17 free fermions in a floor plan of twelve rectangles

· A B · ·
· C D · ·
E F G H I
J K L · ·

The lettered columns are 2, 3, 1, 2 and 1 wide, and the rows, from the top, 2, 2, 1 and 2 high. Spinless fermions fill the lowest 17 levels λₙ of the continuum −∇² in their union, which has hard walls. Bound each level and the total energy. How sharp is Yang's inequality?

Bounds are rounded outwards (lower ones down, upper ones up). Gaps and percentages come from the printed bounds.

With area 37, the Li–Yau bound on the sum is 2π×17²/37 ≥ 49.07. Cutting the region into rectangles, and freeing each side that isn't entirely wall, lowers every level. A rectangle's levels are π² times the sum of (half-waves/length)² along x and y:

piece | size | hard on | levels/π²
ABCD | 4×4 | left, right, top | (1/4)² + (1/8)² = 5/64; (1/4)² + (3/8)² = 13/64; (1/2)² + (1/8)² = 17/64; (1/2)² + (3/8)² = 25/64; (1/4)² + (5/8)² = 29/64; (3/4)² + (1/8)² = 37/64; (1/2)² + (5/8)² = 41/64; too high: (3/4)² + (3/8)² = 45/64
EFGJKL | 6×3 | left, bottom | (1/12)² + (1/6)² = 5/144; (1/4)² + (1/6)² = 13/144; (5/12)² + (1/6)² = 29/144; (1/12)² + (1/2)² = 37/144; (1/4)² + (1/2)² = 5/16; (7/12)² + (1/6)² = 53/144; (5/12)² + (1/2)² = 61/144; (7/12)² + (1/2)² = 85/144; (3/4)² + (1/6)² = 85/144; (1/12)² + (5/6)² = 101/144; too high: (1/4)² + (5/6)² = 109/144
HI | 3×1 | right, bottom, top | too high: (1/6)² + 1 = 37/36

Hard partitions raise every level:

piece | size | levels/π²
ABCDFGKL | 4×7 | (1/4)² + (1/7)² = 65/784; (1/4)² + (2/7)² = 113/784; (1/4)² + (3/7)² = 193/784; (1/2)² + (1/7)² = 53/196; (1/2)² + (2/7)² = 65/196; (1/4)² + (4/7)² = 305/784; (1/2)² + (3/7)² = 85/196; (1/4)² + (5/7)² = 449/784; (1/2)² + (4/7)² = 113/196; (3/4)² + (1/7)² = 457/784; (3/4)² + (2/7)² = 505/784; (3/4)² + (3/7)² = 585/784; (1/2)² + (5/7)² = 149/196; (1/4)² + (6/7)² = 625/784; (3/4)² + (4/7)² = 697/784; too high: (1/2)² + (6/7)² = 193/196
EJ | 2×3 | (1/2)² + (1/3)² = 13/36; (1/2)² + (2/3)² = 25/36; too high: 1 + (1/3)² = 10/9
HI | 3×1 | too high: (1/3)² + 1 = 10/9

Crouzeix–Raviart levels μₙ on triangles of diameter at most h give 1/λₙ ≤ 1/μₙ + (0.1893h)² (Liu). This proves λ₁₉ ≥ 9.05, which lets the Lehmann–Goerisch method turn 18 piecewise polynomial Ritz functions into lower bounds. Level by level, there are four lower bounds and two upper ones:

n | ≥ cut | ≥ enclosing 9×7 box | ≥ Liu | ≥ Lehmann | ≤ Ritz | ≤ partitioned
1 | 0.342 | 0.323 | 0.736 | 0.7397 | 0.7398 | 0.819
2 | 0.771 | 0.688 | 1.272 | 1.2769 | 1.2770 | 1.423
3 | 0.891 | 0.927 | 1.857 | 1.8697 | 1.8698 | 2.430
4 | 1.987 | 1.293 | 2.415 | 2.4313 | 2.4314 | 2.669
5 | 2.004 | 1.298 | 2.719 | 2.7412 | 2.7414 | 3.274
6 | 2.535 | 1.902 | 3.258 | 3.2868 | 3.2869 | 3.565
7 | 2.621 | 1.934 | 3.704 | 3.7432 | 3.7433 | 3.840
8 | 3.084 | 2.150 | 4.101 | 4.1420 | 4.1422 | 4.281
9 | 3.632 | 2.300 | 4.832 | 4.9082 | 4.9083 | 5.653
10 | 3.855 | 2.755 | 5.049 | 5.1200 | 5.1202 | 5.691
11 | 4.180 | 2.909 | 5.551 | 5.6357 | 5.6358 | 5.754
12 | 4.472 | 3.247 | 5.875 | 5.9657 | 5.9661 | 6.358
13 | 5.705 | 3.344 | 5.958 | 6.0457 | 6.0460 | 6.854
14 | 5.825 | 3.710 | 6.692 | 6.8174 | 6.8183 | 7.365
15 | 5.825 | 3.762 | 7.244 | 7.3657 | 7.3666 | 7.503
16 | 6.322 | 3.851 | 7.656 | 7.8164 | 7.8182 | 7.868
17 | 6.922 | 4.319 | 7.667 | 7.8338 | 7.8351 | 8.775

Below, bracketing sums the cut and partitioned columns, and the finer Liu row and the last row sum theirs. The other rows are separate runs. Rows with a polynomial degree use Lehmann–Goerisch and Ritz, on meshes that are plain or graded towards the re-entrant corners. Liu's totals are compared with the last upper bound.

method | size | total ≥ | total ≤ | gap/upper | time
bracketing | 3 and 3 pieces | 60.9 | 84.2 | 28% | –
Liu, h = 0.90 | 426 edges | 63.12 | – | 19% | 0.1 s
Liu, h = 0.23 | 7176 edges | 76.58 | – | 1.5% | 1.8 s
degree 2 | 123 functions | no bound, as Ritz value 18 is 9.591 | 82.94 | – | 20 ms
degree 3 | 298 functions | 75.4 | 78.3 | 3.7% | 50 ms
degree 3, graded | 622 functions | 76.0 | 78.2 | 2.8% | 90 ms
degree 5, graded | 2716 functions | 77.7394 | 77.7464 | 0.0090% | 0.4 s

In the plane, Yang's second inequality limits each level to three times the mean of those before it. For n = 2 to 17, the Ritz values make that at most 2.22, 3.03, 3.89, 4.74, 5.44, 6.18, 6.90, 7.59, 8.39, 9.08, 9.79, 10.5, 11.1, 11.8, 12.5, 13.2. It comes closest at n = 9, where Lehmann's bound is 65% of the limit.